Lower bounds from smaller clusters, for a biexciton with hole masses 10 and 5 and electron masses 3 and 1

Four point charges move in continuous three-dimensional space, with H = Σ pᵢ²/2mᵢ + Σᵢ<ⱼ qᵢqⱼ/rᵢⱼ and ħ = 1. Particles 1 to 4 have charges +1, +1, −1, −1 and masses 10, 5, 3, 1. E is the bottom of the spectrum, at zero total momentum. Labels such as 13 name groups of particles. Bound E by splitting H.

Bounds are rounded outwards (lower ones down, upper ones up), with each ν in the sums over pairs rounded down. Gaps, and percentages of them, come from the printed numbers.

If H is split into pieces, E is at least the sum of their ground energies. An attraction −g/r with kinetic energy νk²/2, where the momentum k is conjugate to the separation, has the ground energy −g²/(2ν). An isolated pair has ν = 1/mᵢ + 1/mⱼ:
attracting pairs | g | ν | energy alone
13 | 1 | 13/30 | −15/13
14 | 1 | 1.1 | −5/11
23 | 1 | 8/15 | −0.9375
24 | 1 | 1.2 | −5/12

Drop the repulsions (12, 34) and divide each particle's kinetic energy equally among its attractions. Rounded down, the pairs get ν₁₃ = 0.2166; ν₁₄ = 0.55; ν₂₃ = 4/15; ν₂₄ = 0.6, so E ≥ −½[1/0.2166 + 1/0.55 + 1/(4/15) + 1/0.6] ≥ −5.9259. Better, particle 1 gives all to 13; 2 gives all to 23; 3 gives 0.65 to 13 and 0.35 to 23; 4 gives 0.5 to 14 and 0.5 to 24. Then ν₁₃ = ν₂₃ = 0.3166; ν₁₄ = ν₂₄ = 0.5, and E ≥ −½[2 × 1/0.3166 + 2 × 1/0.5] ≥ −5.1586.

At zero total momentum p₁ can be eliminated, and any combination Σcₙpₙ with cⱼ − cᵢ = 1 (and c₁ = 0) is conjugate to the separation of i and j. A semidefinite program picks
k₁₃ = 0.49p₂ + p₃ + 0.29p₄, ν₁₃ = 0.362
k₁₄ = 0.17p₂ + 0.09p₃ + p₄, ν₁₄ = 0.645
k₂₃ = −0.62p₂ + 0.38p₃ − 0.2p₄, ν₂₃ = 0.415
k₂₄ = −0.22p₂ − 0.06p₃ + 0.78p₄, ν₂₄ = 0.665
To three decimals, Σνk² is 0.297p₂² + 0.43p₃² + 1.097p₄² + 0.197p₂·p₃ + 0.197p₂·p₄ + 0.201p₃·p₄, and twice the kinetic energy is 0.3p₂² + 0.433p₃² + 1.1p₄² + 0.2p₂·p₃ + 0.2p₂·p₄ + 0.2p₃·p₄. Unrounded, the latter minus the former is positive semidefinite. So E ≥ −½[1/0.362 + 1/0.645 + 1/0.415 + 1/0.665] ≥ −4.1132.

A triple can also keep part of a repulsion. Each takes a positive part of the kinetic form, which fixes its three ν (rounded here, with their shares of the isolated values; the rest of each is spent in triples that lack that pair). Its energy is at least inf (hφ)/φ for its Hamiltonian h and any φ > 0 (Barta). Here log φ is a polynomial of 255 terms in compactified distances, and Bernstein expansions verify the infimum. With optimized shares:
134: potential −0.39/r₁₃ − 0.64/r₁₄ + 0.57/r₃₄, with ν₁₃ = 0.1651 (38%), ν₁₄ = 0.4249 (39%), ν₃₄ = 0.2067 (16%). Its pair 14 alone would have −0.4820, and the triple is above −0.48613.
234: potential −0.31/r₂₃ − 0.54/r₂₄ + 0.43/r₃₄, with ν₂₃ = 0.1791 (34%), ν₂₄ = 0.4566 (38%), ν₃₄ = 0.1245 (9.3%). Its pair 24 alone would have −0.3193, and the triple is above −0.32139.
123: potential −0.61/r₁₃ − 0.69/r₂₃ + 0.77/r₁₂, with ν₁₃ = 0.2648 (61%), ν₂₃ = 0.3388 (64%), ν₁₂ = 0.0223 (7.4%). Its pair 13 alone would have −0.7026, and the triple is above −0.70893.
124: potential −0.36/r₁₄ − 0.46/r₂₄ + 0.23/r₁₂, with ν₁₄ = 0.5388 (49%), ν₂₄ = 0.5877 (49%), ν₁₂ = 0.0028 (0.93%). Its pair 24 alone would have −0.1800, and the triple is above −0.26280.
So E ≥ −0.48613 − 0.32139 − 0.70893 − 0.26280 ≥ −1.7793.

Alternatively, keep all six forces. At each distance R of its nuclei, a hydrogen molecule's electrons lie above the clamped curve W(R), which includes 1/R and is bounded below separately. Let −ε(s) be the resulting lower bound on the nuclear motion sk²/2 + W, so that ε(0) = 1.1746. Let 3 and 4 play the molecule's electrons, with an inverse mass of at least a = 0.3333, and keep only the relative motion of 1 and 2, whose inverse masses, rounded down, add up to ν = 0.3. Scaling gives s = ν/a ≥ 0.9, and E ≥ −ε/a = −1.0118/0.3333 ≥ −3.0358. Better, give a share θ of the whole potential to this molecule, with a = 0.3333, and the rest to a second, of opposite charges, in which 1 and 2 play the electrons, with inverse mass b = 0.1. What is left lets the nuclei vibrate with s = (0.3 − 2b)/a ≥ 0.3 and (1.3333 − 2a)/b ≥ 6.6. So E ≥ −1.0424θ²/a − 1.0118(1 − θ)²/b, whose maximum, near θ = 0.764, is at least −2.3891. The value ε = 1.0118 isn't set by the well, but is all that is proved about W beyond R = 170.

From above, 200 correlated Gaussians give E ≤ −1.5837, in ball arithmetic. Relative to that energy:
pieces | E ≥ | gap | seconds
pairs, equal shares | −5.9259 | 274% | –
pairs, tuned shares | −5.1586 | 226% | –
pairs, mixed momenta | −4.1132 | 160% | 0.04
triples | −1.7793 | 12% | 120
one hydrogen molecule | −3.0358 | 92% | –
two hydrogen molecules | −2.3891 | 51% | –
Thus −1.7793 ≤ E ≤ −1.5837, from the row for triples. Triples close 92% of the gap that pairs leave.

The rest is uncertified. The triples' own trial energies add up to −1.7652, so up to about 7.2% of their gap comes from bounding them, and the rest from the splitting. With the repulsions dropped, the best triples would give about −3.95. In the Gaussian state the repulsion is 0.608 (12) and 0.499 (34), or 44% of the pairs' gap of 2.5295. Each triple's mean in that state exceeds its bound. The last column is the loss, relative to |E|, of the best splitting without that triple and its copies.
triple | mean | excess, over all copies | loss without it
134 | −0.42929 | 0.05684 | 17%
234 | −0.25859 | 0.06280 | 13%
123 | −0.67674 | 0.03219 | 52%
124 | −0.21908 | 0.04372 | 10%

The relaxations' optimal ⟨1/r⟩, beside the Gaussian state's:
pairs | coupling | pairs' optimum | triples' optimum | Gaussians
12 | +1 | dropped | 0.59 | 0.608
13 | −1 | 2.76 | 1.8 | 2.10
14 | −1 | 1.55 | 0.77 | 0.558
23 | −1 | 2.41 | 1.1 | 0.813
24 | −1 | 1.50 | 0.83 | 0.806
34 | +1 | dropped | 0.37 | 0.499